Four protons in the 0g9/2 shell with a schematic force: bounds on the lowest I = 8 level

Four protons occupy one j = 9/2 orbit, a finite basis of 10 states. In MeV,
H = −2 n₀ + n₂ − 3 n₄ − n₈,
where n_J counts the pairs of angular momentum J = 0, 2, …, 8. Bound E, the lowest of the two levels with total spin I = 8.

After allowing for any numerical error, bounds are rounded outwards (lower ones down, upper ones up), and the certificate's collected terms down. Gaps and percentages come from the printed numbers.

⟨H⟩ depends only on the mean n_J ≥ 0, so minimizing it under any conditions that every state obeys bounds E from below. There are 4·3/2 = 6 pairs, so E ≥ 6·(−3) = −18. Written as a sum over pairs, I² fixes X = 6 n₂ + 20 n₄ + 42 n₆ + 72 n₈ at I(I + 1) + 4·2·j(j + 1) = 72 + 198 = 270. These sum rules give −12.24, at n₄ = 81/26 and n₈ = 75/26.

The square of the rank-k multipole operator (k = 2, …, 9) can't be negative. Recoupled into pairs, it is G_k = 4 + 2 Σ R_k(J) n_J ≥ 0, with R_k(J) = −10{9/2 9/2 J; 9/2 9/2 k} (a 6j symbol). With v particles unpaired (the seniority), the quasi-spin Casimir gives n₀ = (4 − v)(8 − v)/20. The levels divide into 1 with v = 2 and 1 with v = 4, so n₀ ≤ 3/5.

Of these 9 inequalities the minimum violates one. Each step imposes the violated one that raises the bound most. Bounds come from the unrounded minima.
1. G₄ = 4 + (2574 n₀ + 39 n₂ − 1051 n₄ + 984 n₆ − 1116 n₈)/1287 is −23/22 there. Imposing G₄ ≥ 0 gives E ≥ −11.57, at n₀ ≈ 0.374, n₄ ≈ 2.60 and n₈ ≈ 3.03.
Now all 9 hold. For a certificate, subtract the conditions with rounded multipliers, collect terms, and give all 6 pairs the lowest coefficient:
H ≥ H − 0.632 G₄ − 0.0391 (X − 270)
≥ 8.029 − 3.264 n₀ + 0.746 n₂ − 3.266 n₄ − 2.126 n₆ − 3.268 n₈
≥ 8.029 − 6·3.268 ≥ −11.58. The unrounded certificate, which isn't printed, proves the stronger −11.57.
Leaving out one group at a time, the linear program falls to −12.24 without the even-rank G_k, and can spare seniority or the odd-rank G_k.

Trial states in this sector bound E from above. The one of seniority 2, with n_J ≈ 0.60, 0.55, 0.68, 1.58, 2.59, gives E ≤ −5.28. One of greatest G₂, with n_J ≈ 0.55, 0.46, 1.09, 1.17, 2.72, gives E ≤ −6.62. The best I = 8 vector in 5 determinants (5 ms), with n_J ≈ 0.26, 0.34, 1.73, 1.04, 2.64, gives E ≤ −8.01. The best vector's excess of 3.57 MeV over −11.58 comes from the certificate's terms (multiplier times value in the unrounded state), led by 4.014·0.337 for n₂ (38%), 1.142·1.04 for n₆ (33%) and 0.632·1.62 for G₄ (29%).

For O of the form a†a†a† (T1) or a†a†a (T2), the three-body terms of O†O + OO† ≥ 0 cancel, which leaves 22 matrix conditions on the n_J, of size ≤ 5. Step 1 violates eight, above all T2 at rank 3/2. That one implies 203 n₀ + 42 n₂ + 13 n₄ + 252 n₆ − 105 n₈ ≥ 0, where step 1 has −208, and this cut alone gives −10.28. With all 22, a minimum (uncertified) has n_J ≈ 0.25, 0.00, 2.31, 0.79, 2.65.
conditions | E ≥ | gap | time
sum rules | −12.24 | 167% | <1 ms
linear program | −11.57 | 140% | <1 ms
+ T1 | −11.21 | 126% | 20 ms
+ T2 | −10.08 | 81% | 40 ms
Gaps to the upper bound are shares of the 2.54 MeV of binding below −5.47, the mean energy of all states. So −10.08 ≤ E ≤ −8.01 MeV, with the lower bound from the T2 row, whose own certificate isn't printed.

Nearby spins have these numbers of levels, two lower bounds and upper bound.
I | levels | linear program | + T1, T2 | E ≤
4 | 3 | −13.61 | −12.46 | −9.19
5 | 1 | −12.50 | −9.75 | −5.35
6 | 3 | −12.75 | −11.55 | −10.41
7 | 1 | −11.47 | −9.22 | −4.39
8 | 2 | −11.57 | −10.08 | −8.01
9 | 1 | −10.11 | −8.44 | −6.20
10 | 1 | −9.32 | −7.92 | −4.56
12 | 1 | −7.49 | −5.61 | −5.35
A further trial vector, of unrestricted spin, puts the ground state at or below −13.09. Run on all 11 possible spins, listed or not, the linear program leaves I ≤ 4 for it, the least bound among the rest being −12.75 at I = 6. Adding T1 and T2 proves that I = 0, the least bound among the rest being −13.01 at I = 2.